Dicke model of 5 + 2 + 5 qubits with a direct dipole coupling

Qubits with Pauli matrices X, Y, Z form groups of N = 5, 2 and 5, and Σₛ sums over group s. They couple to an untruncated mode through q = a + a† and yₛ = ΣₛXᵢ/√Nₛ. In units of a's quantum,
H = a†a + 0.125Σ₁Zᵢ + 0.5Σ₂Zᵢ + Σ₃Zᵢ + 0.6qy₁ + 0.3qy₂ + 0.2qy₃ − 0.25y₁y₂.
Enclose the ground energy E over all spin sectors, and ⟨q²⟩.

Bounds are rounded outwards (lower ones down, upper ones up), and product states' energies are rounded up. Gaps come from the printed numbers.

With |A|² = A†A, a†a = |a − a†|²/4 + q²/4 − 1/2, so the commuting coordinates x = (q, y₁, y₂, y₃) have the potential xᵀKx/4, with K = [1, 1.2, 0.6, 0.4; 1.2, 0, −0.5, 0; 0.6, −0.5, 0, 0; 0.4, 0, 0, 0]. The qubits' splittings are Δ = 0.25, 1, 2. If each group were an oscillator (Holstein–Primakoff), the squared frequencies would be the eigenvalues of diag(1, 0.25, 1, 2)(K + diag(0, 0.25, 1, 2)), so z⁴ − 6.0625z³ + 8.2725z² − 0.4675z − 2.25 = 0 and z ≈ −0.430, 0.808, 1.58, 4.11. A negative root means that ⟨X⟩ = 0 is unstable at large N, so there is no estimate. A product state with ⟨X⟩ = 0.994, 0.921, 0.317, and each mode in its best Gaussian state, gives E ≤ −9.4061. Ritz's method on 1404 permutation-symmetric states about it gives E ≤ −9.4236, a gain of C ≈ 0.0175.

From below, subtract |A|²/4 for one operator A on each mode and each qubit, as if the ground state were a Gaussian in x.
For a: A = (a − a†) + 0.975q + 1.331y₁ + 0.445y₂ + 0.14y₃. Its commutator leaves (0.975 − 1)/2 = −0.0125.
For a qubit of group 1: A = −icY + 1.519(X − y₁/√5) + (0.044q + 0.133y₁ − 0.09y₂ − 0.003y₃)/√5. Its own X has the weight 1.519 + (0.133 − 1.519)/5 = 1.2418, so c = 0.25/1.2418 ≈ 0.20132 makes the commutator supply 0.125Z. In the sum over the group, Σ(X − y/√N)² = N − y² and its cross terms cancel, so the group costs 5(c² + 1.519²)/4 ≤ 2.9349.
For a qubit of group 2: A = −icY + 1.608(X − y₂/√2) + (0.114q − 0.704y₁ + 1.541y₂ − 0.007y₃)/√2. Its own X has the weight 1.608 + (1.541 − 1.608)/2 = 1.5745, so c = 1/1.5745 ≈ 0.63512, and the cost is 2(c² + 1.608²)/4 ≤ 1.4946.
For a qubit of group 3: A = −icY + 1.455(X − y₃/√5) + (0.183q − 0.132y₁ − 0.036y₂ + 1.447y₃)/√5. Its own X has the weight 1.455 + (1.447 − 1.455)/5 = 1.4534, so c = 2/1.4534 ≈ 1.37608, and the cost is 5(c² + 1.455²)/4 ≤ 5.0133.
Let W's rows be the linear forms in x that end each A. What is left of K is
K + diag(0, 1.519², 1.608², 1.455²) − WᵀW = [0.000954, 0.000835, 0.000999, −0.000371; 0.000835, 0.005071, −0.000213, 0.000135; 0.000999, −0.000213, 0.003562, 0.000309; −0.000371, 0.000135, 0.000309, 0.003558].
That is positive semidefinite, with the nonzero pivots 9.5e-4, 0.0043, 0.0022, 0.0031, so E ≥ −0.0125 − 2.9349 − 1.4946 − 5.0133 = −9.4553.

With more digits, and with parts of W left out:
restriction | lower bound | gap/C | time
no x in the mode's A (adiabatic) | −9.907 | 28 | 20 ms
W diagonal | −10.799 | 79 | 20 ms
no q in the qubits' A | −9.478 | 3.1 | 10 ms
no y in the mode's A | −9.889 | 27 | 10 ms
no restriction | −9.4480 | 1.4 | 10 ms

Re-optimized squares give H + 0.01q² ≥ −9.3051 and H − 0.01q² ≥ −9.6034. Subtracting E ≤ −9.4236 and dividing shows 11.85 ≤ ⟨q²⟩ ≤ 17.98 in the ground state, where a's vacuum has 1.

With one thing changed, and C taken afresh in each row:
change | product state's ⟨X⟩ | its energy | oscillator estimate | E | gap/C
mode–qubit couplings × 0.25 | 0.697, 0.523, 0.013 | −6.672 | unstable | [−6.756, −6.744] | 0.17
× 0.5 | 0.935, 0.733, 0.071 | −7.068 | unstable | [−7.131, −7.093] | 1.5
× 0.75 | 0.983, 0.85, 0.174 | −7.962 | unstable | [−8.010, −7.979] | 1.8
× 1.5 | 0.999, 0.978, 0.634 | −14.227 | unstable | [−14.268, −14.245] | 1.3
× 2 | 1, 0.992, 0.837 | −21.910 | unstable | [−21.955, −21.930] | 1.3
each N × 4 | 0.994, 0.921, 0.317 | −37.624 | unstable | [−37.663, −37.641] | 1.3
each N × 20 | 0.994, 0.921, 0.317 | −188.122 | unstable | [−188.161, −188.140] | 1.2